Heat-bath dynamics of the paths of a 3-state Markov chain

A doubly infinite sequence of the letters a, b, c is a stationary Markov chain, whose transition matrix is [[2,0,1], [3,0,0], [1,1,1]]/3. At rate 1 each site is redrawn given all the others. Bound the generator's gap Δ in equilibrium.

All bounds are rounded outwards (lower ones down, upper ones up). The percentage width comes from the printed bounds.

Minus the generator is H = Σhᵢ, with projectors hᵢ = 1 − (conditional average over site i). In each context, with a dot for that site, the odds of a:b:c are
4:0:1 in a·a
2:0:1 in a·c
2:3:1 in c·a
1:0:1 in c·c
Elsewhere its value is forced.
The moves connect all fillings of 3 or more sites, so only constants are invariant.

H² is H plus anticommutators, and only nearby ones can be negative. They obey {hᵢ,hⱼ} ≥ −c(hᵢ + hⱼ), with c the largest canonical correlation below 1 between the two sites, given the rest. The leading cases, one for each nonzero value:
context | joint weights | c²
a··a | [[8,0,2], [0,0,0], [2,3,1]] | 89/225
a··c | [[4,0,2], [0,0,0], [1,0,1]] | 2²/(6·2·5·3) = 1/45
c··a | [[4,0,1], [6,0,0], [2,3,1]] | (18x − 1)(20x − 9) = 0, x = 9/20
c··c | [[2,0,1], [3,0,0], [1,0,1]] | 2/9
So c ≤ 0.671: H² ≥ (1 − 2c)H has coefficient −0.342 and fails.

The transfer matrix on a, b, c is [[2,0,1], [3,0,0], [1,1,1]]/3. From (x − 1)(9x² + 1) = 0 its top eigenvalue is 1, with left vector (6, 1, 3) and right (1, 1, 1). So P(aa) = 2/5, P(ac) = 1/5, P(ba) = 1/10, P(ca) = 1/10, P(cb) = 1/10, P(cc) = 1/10.

Upper bounds. A test function Σₓe^(ikx)uₓ gives Δ ≤ f/S, its Dirichlet form over its variance, per site. Below, [w] is 1 where the string w occurs and 0 elsewhere. For u = [b] at k = π/2, f sums probability × rate × |change|² over one direction of each move that contributes: (b→a) 1/10 × 1/3 × 1; c(c→b)a 1/30 × 1/2 × 1. S is the Fourier sum of the covariances at all distances. The best few distinct bounds from each length of string, with k the best multiple of π/2 or π/3 for each u:
u | mean | covariance at distance 0, 1, … | k | S | f | Δ ≤
[a] | 3/5 | 6/25, 1/25, −2/75 | π/3 | 114/365 | 143/900 | 0.509
[b] | 1/10 | 9/100, −1/100, −1/100 | π/2 | 9/80 | 1/20 | 4/9
[a] − [b] | 1/2 | 9/20, 1/20, −1/20 | π/2 | 9/16 | 62/225 | 0.490
[b] − [c] | −1/5 | 9/25, −1/25, −1/25 | π/2 | 9/20 | 203/900 | 203/405
[aa] | 2/5 | 6/25, 8/75, 4/225 | 0 | 58/125 | 68/225 | 170/261
[ba] | 1/10 | 9/100, −1/100, −1/100 | π/2 | 9/80 | 1/20 | 4/9
[baa] | 1/15 | 14/225, −1/225, −1/225 | π/2 | 13/180 | 67/1350 | 134/195
[cba] | 1/10 | 9/100, −1/100, −1/100 | π/2 | 9/80 | 1/20 | 4/9
Optimizing u on 2, 3, 4, 5, 6 sites (3, 7, 16, 35, 77 parameters, 0.1 s) gives Δ ≤ 0.291, 0.2709, 0.26944, 0.26923, 0.26919 at k = π/2.

Lower bounds. Let εₘ be the least nonzero level of m consecutive terms with the worst fixed boundary. Terms more than 1 apart commute, so their products are ≥ 0, and ‖h‖ ≤ 1. Squaring the block and adding its translates, as Knabe did, then gives Δ ≥ (mεₘ − 1)/(m − 1). Gosset and Mozgunov's weights j(m + 1 − j) on the terms give (ε₇ − 1/12) at m = 7. A semidefinite program also finds a γ for which H² − γH splits into positive m-term pieces and positive distant products, so Δ ≥ γ.
m | largest matrix | εₘ ≥ | that boundary | Knabe | Gosset–Mozgunov | unknowns in the program | γ | seconds
2 | 6 | 0.3291 | c…a | none | none | 6 | 0.0284 | 0.05
3 | 13 | 0.2766 | c…a | none | none | 45 | 0.238 | 0.08
4 | 29 | 0.2789 | c…a | 0.0385 | 0.0939 | 257 | 0.2604 | 0.2
5 | 64 | 0.2772 | c…a | 0.0965 | 0.146 | 1336 | 0.2674 | 1
6 | 141 | 0.2744 | c…a | 0.129 | 0.173 | 6686 | 0.26858 | 52
7 | 311 | 0.2739 | c…a | 0.152 | 0.190 | – | not run | 0.2

So 0.26858 ≤ Δ ≤ 0.26919, a width of 0.23% of the upper bound.